A donor in a parabolic dot and a magnetic field

The confinement has ω_x = 0.1, ω_y = 0.1 and ω_z = 0.1, and B = 3 lies along z. In effective atomic units and without spin, H = ½(p + A)² + 0.005x² + 0.005y² + 0.005z² − 1/r, with A = (−1.5y, 1.5x, 0). Enclose E, the lowest level with L_z = m = 0 and even parity under z → −z, in the 3D continuum.

Bounds, including intermediate ones, are rounded outwards (lower ones down, upper ones up), and each ε up to which W ≥ 0 is proved is rounded down. Gaps and percentages come from the printed numbers.

In this sector H = H₀ − 1/r with H₀ = ½p² + 1.13ρ² + 0.005z², where ρ² = x² + y². Its transverse frequency is 1.503. Its spectrum in the sector starts at E₀ = 1.503 + 0.5·0.1 ≈ 1.553.

Dropping the harmonic terms leaves the Coulomb level n = 1, so E ≥ −1/2. By the diamagnetic inequality, 0.285(p + A)² − 1/r ≥ −0.5/0.57. The rest of H is at least 0.681, so E ≥ −0.197. Giving 0.31p² to the attraction puts its level n = 1 at −0.5/0.62. Then H₀ − 0.31p² starts at 1.553·√0.38 ≥ 0.957. Together, E ≥ 0.150. From above, the trial function e^(−λr) with nℓ = 1s has ⟨H⟩ = 0.5λ² − λ + 2.265/λ², and λ = 1.8 gives E ≤ 0.520.

To prove E ≥ ε, show that H − ε has no negative eigenvalue. For a share t of the kinetic energy, write H − ε = [t(p² + λ²)/2 − 1/r] + W. The bracket is diagonal in the Sturmians, which are Coulomb functions with the common exponent λ and ⟨1/r⟩ = 1. Its entries are tλn − 1, with n = radial nodes + ℓ + 1, so only the first few are negative. If W ≥ 0, then W ≥ WP(PWP)⁻¹PW for any projector P (Aronszajn), and with P on a few Sturmians that leaves a finite matrix. For one function φ, with w = ⟨s, Wφ⟩ on each Sturmian s, the determinant changes sign, so that one negative eigenvalue is lifted, if ⟨φ, Wφ⟩ + Σw²/(tλn − 1) < 0. Sturmians left out of a table have w = 0.

Take t = 0.44, λ = 2 and ε = 0.282. Then H₀ − 0.22p² starts at 1.55333·√0.56 ≥ 1.1624. That is at least ε + tλ²/2 = 1.162, so W ≥ 0. For the single Sturmian φ with nℓ = 1s,
  Wφ = [1.12/r − 2.282 + 1.13ρ² + 0.005z²]φ.
The table has each operator's element between s and φ at λ = 1. By scaling, w is their sum with the weights −2.282/2 = −1.141, 1.13/2³ = 0.14125 and 0.005/2³ = 0.000625, plus 1.12 for s = φ.
s (nℓ) | overlap | ρ² | z² | w | tλn − 1 | w²/(tλn − 1)
1s | 1 | 2 | 1 | 0.2621 | −0.12 | −0.5725
2s | −√2/2 | −3√2 | −3√2/2 | 0.2062 | 0.76 | 0.05595
3s | 0 | 2√3 | √3 | 0.4904 | 1.64 | 0.1466
3d | 0 | −√6 | √6 | −0.3445 | 1.64 | 0.07237
4s | 0 | −1 | −1/2 | −0.1416 | 2.52 | 0.007957
4d | 0 | 1 | −1 | 0.1406 | 2.52 | 0.007845
The last column and ⟨φ, Wφ⟩ = 0.2621 add up to −0.020 < 0. That lifts the bracket's only negative entry, so E ≥ 0.282.

A mixture φ = Σ c·s does better, at t = 0.49, λ = 1.8 and ε = 0.3. Then H₀ − 0.245p² starts at 1.5533·√0.51 ≥ 1.1092. That covers ε + tλ²/2 = 1.0938. With ⟨X⟩ for ⟨s, Xφ⟩ at λ = 1.8,
  w = ⟨s, Wφ⟩ = 0.918·n·c − 1.92⟨1⟩ + 1.13⟨ρ²⟩ + 0.005⟨z²⟩.
s (nℓ) | c | ⟨1⟩ | ⟨ρ²⟩ | ⟨z²⟩ | w | tλn − 1 | w²/(tλn − 1)
1s | 10 | 5.1627 | 2.7019 | 1.3509 | 2.3275 | −0.118 | −45.909
2s | 1 | −2.81726 | −4.87421 | −2.43711 | 1.7251 | 0.764 | 3.8952
3s | 0 | −0.68041 | 2.5797 | 1.2899 | 4.2279 | 1.646 | 10.860
3d | 0 | 0 | −2.7151 | 2.7151 | −3.0545 | 1.646 | 5.6683
4s | 0 | 0 | 0.46775 | 0.23388 | 0.52973 | 2.528 | 0.111
4d | 0 | 0 | 0.25973 | −0.25973 | 0.29220 | 2.528 | 0.0338
5s | 0 | 0 | −0.54223 | −0.27111 | −0.61408 | 3.41 | 0.111
5d | 0 | 0 | 0.45366 | −0.45366 | 0.51037 | 3.41 | 0.0764
Here Σ cw = 25.00 and the last column sums to −25.15. Their total is negative, so E ≥ 0.3.

Now P takes all Sturmians with n ≤ N. The upper bound is Rayleigh–Ritz's in the same shells, with its own λ, and both are checked in interval arithmetic.
N | functions | λ | t | lower | upper | gap/binding | seconds, given λ
1 | 1 | 2.1 | 0.41 | 0.289 | 0.52 | 0.19 | 0.008
2 | 2 | 2.9 | 0.247 | 0.308 | 0.424 | 0.096 | 0.009
3 | 4 | 2.3 | 0.349 | 0.329 | 0.357 | 0.023 | 0.009
5 | 9 | 2.3 | 0.347 | 0.3371 | 0.3422 | 0.0042 | 0.01
7 | 16 | 3 | 0.227 | 0.34007 | 0.34077 | 5.8e-4 | 0.01
10 | 30 | 4 | 0.1377 | 0.340459 | 0.340504 | 3.7e-5 | 0.02
14 | 56 | 3 | 0.2276 | 0.3404836 | 0.3404847 | 9.1e-7 | 0.02
With E₀ ≈ 1.55332964, the binding energy obeys 1.2128449 ≤ E₀ − E ≤ 1.2128461, and relative gaps use its lower end. The earlier lower bounds fall short of the best upper one by 69% (free atom), 44% (diamagnetic inequality), 16% (shared kinetic energy), 4.8% (one-function projection) and 3.3% (mixture). For a host like InP (mass 0.08, permittivity 12.5) the energy unit is 13.9 meV, so this level lies about 16.9 meV below E₀ at 28.9 T.

Perturbation theory from −1/2 adds 2.265 at first order, and −18.38 (ℓ = 0) and −4.21875 (ℓ = 2) at second order. Its total, −20.8, is below the best lower bound by 1740% of the binding energy.

Keeping only the lowest angular momenta, at N = 10 and the same λ, with t searched afresh:
max ℓ | its weight in ψ at N = 14 (uncertified) | lower | upper
0 | 0.9675 | 0.313 | 0.405
2 | 0.0305 | 0.3380 | 0.3467
4 | 0.0018 | 0.34011 | 0.34125
6 | 1.5e-4 | 0.340412 | 0.34060

At N = 10 and λ = 4, a small t leaves more Sturmians with tλn < 1, and a large t makes W ≥ 0 fail sooner:
t | 1/(tλ) | W ≥ 0 is proved up to ε = | lower
0.01 | 25.0 | 1.465 | none found
0.03 | 8.33 | 1.289 | 0.3388
0.08 | 3.13 | 0.849 | 0.34032
0.1377 | 1.82 | 0.3408 | 0.340459
0.27 | 0.926 | −0.833 | −0.84

The best Ritz function's moments (uncertified), with the first trial's in brackets, are ⟨1/r⟩ ≈ 1.57 (1.80), ⟨ρ²⟩ ≈ 0.496 (0.617) and ⟨z²⟩ ≈ 0.503 (0.309).

Other levels, bounded the same way:
sector | level | lower | upper | level − E ≥ | ≤
m = 0, odd in z | 1 | 1.2111 | 1.2112 | 0.8706 | 0.8708
m = −1, even in z | 1 | 0.8076 | 0.8077 | 0.4671 | 0.4673
m = −1, odd in z | 1 | 1.2733 | 1.2734 | 0.9328 | 0.9330

Varying a factor on the confining frequencies:
factor | E₀ | binding at least | at most
0.3 | 1.515 | 1.1793 | 1.1795
0.7 | 1.537 | 1.1986 | 1.1988
1 | 1.553 | 1.2128 | 1.2129
1.4 | 1.577 | 1.2312 | 1.2313